Bound states of a waveguide link with two leads

· · · · A ·
· · ↑ · B ·
· · C D E F
· · G H I ·
J K L · M ·
↓ · · · · ·

A to M are unit squares. Each arrow continues its row or column to infinity. With hard walls, bound the eigenvalues λₙ of −∇² below the continuum.

Bounds are rounded outwards (lower ones down, upper ones up). Gaps and binding energies come from the printed numbers.

The leads are 1 wide, so the continuum's edge is π² = 9.869604. Cutting off the leads and separating these pieces, with Neumann conditions on all sides that aren't entirely wall, can only lower any level that lies below the edge:

piece | size | hard on | levels/π²
AB | 1×2 | left, right, top | too high: 1 + (1/4)² = 17/16
CDE | 3×1 | left | (1/6)² + 0 = 1/36; (1/2)² + 0 = 1/4; (5/6)² + 0 = 25/36; too high: (1/6)² + 1 = 37/36
F | 1×1 | right, bottom, top | too high: (1/2)² + 1 = 5/4
GHI | 3×1 | left, right | (1/3)² + 0 = 1/9; (2/3)² + 0 = 4/9; too high: 1 + 0 = 1
J | 1×1 | left, top | (1/2)² + (1/2)² = 1/2; too high: (1/2)² + (3/2)² = 5/2
K | 1×1 | bottom, top | too high: 0 + 1 = 1
L | 1×1 | right, bottom | (1/2)² + (1/2)² = 1/2; too high: (1/2)² + (3/2)² = 5/2
M | 1×1 | left, right, bottom | too high: 1 + (1/2)² = 5/4

With seven values below 1, at most seven levels lie there. Hard walls around CDEGHI (3×2, with 13/36 and 25/36) prove at least two.

Cut each lead off. A hard wall at the cut raises the levels. A Robin wall with the coefficient κ = √(t − ε), where t is that lead's threshold, can only lower any level that lies below the energy ε. With ε at the edge, finite elements (Lehmann–Goerisch from below, Ritz from above) bracket the count:

lead kept, in widths | Robin levels ≥ | hard levels ≤ | count | time
0 | 3.086, 5.451, 8.058, 8.256, 8.892, 10.19 | 3.226, 5.767, 8.585, 8.998, 10.75 | 4 to 5 | 0.3 s
1/2 | 3.162, 5.608, 8.371, 8.601, 9.153, 10.15 | 3.172, 5.645, 8.497, 8.781, 9.993 | 4 to 5 | 0.3 s
3/2 | 3.166, 5.625, 8.431, 8.679, 9.320, 10.06 | 3.167, 5.627, 8.444, 8.701, 9.481, 10.39 | 5 | 0.4 s

Putting ε at each level gives the lower bounds below, and trial tails that decay at the rate κ give the upper ones. Binding is the edge minus the upper bound.

n | κ | lower | upper | binding/edge | gap/binding
1 | 2.588 | 3.16690 | 3.16693 | 67.9% | 0.00045%
2 | 2.059 | 5.62635 | 5.62641 | 43.0% | 0.0014%
3 | 1.196 | 8.43750 | 8.43766 | 14.5% | 0.011%
4 | 1.085 | 8.68978 | 8.69000 | 12.0% | 0.019%
5 | 0.6958 | 9.38487 | 9.38528 | 4.91% | 0.085%

So exactly five levels lie below the edge. The maps give the trial probabilities in percent (uncertified), with the sign of ψ, or ± where both signs matter.

n = 1, with under 1% in the leads:
 ·  ·  ·  · <1  ·
 ·  ·  ·  ·  1  ·
 ·  ·  9 27 15 <1
 ·  · 10 26 12  ·
<1 <1 <1  · <1  ·

n = 2, with 1% in the leads:
  ·   ·   ·   ·  <1   ·
  ·   ·   ·   ·  +2   ·
  ·   · −18  ±7 +28  +2
  ·   · −19  ±7 +14   ·
 <1  <1  −2   ·  <1   ·

n = 3, with 4% in the leads:
  ·   ·   ·   ·  +1   ·
  ·   ·   ·   ·  +8   ·
  ·   · +13  ±5 +23  +4
  ·   ·  ±2 −16 −19   ·
 <1  −1  −1   ·  −3   ·

n = 4, with 5% in the leads:
  ·   ·   ·   ·  <1   ·
  ·   ·   ·   ·  +2   ·
  ·   ·  −3  −5  +7  +2
  ·   · +17  ±2  ±1   ·
+11 +17 +28   ·  <1   ·

n = 5, with 31% in the leads:
  ·   ·   ·   ·  <1   ·
  ·   ·   ·   ·  −1   ·
  ·   ·  +3  +3  −2  −1
  ·   · −10  ±1  <1   ·
+35  +9  −4   ·  <1   ·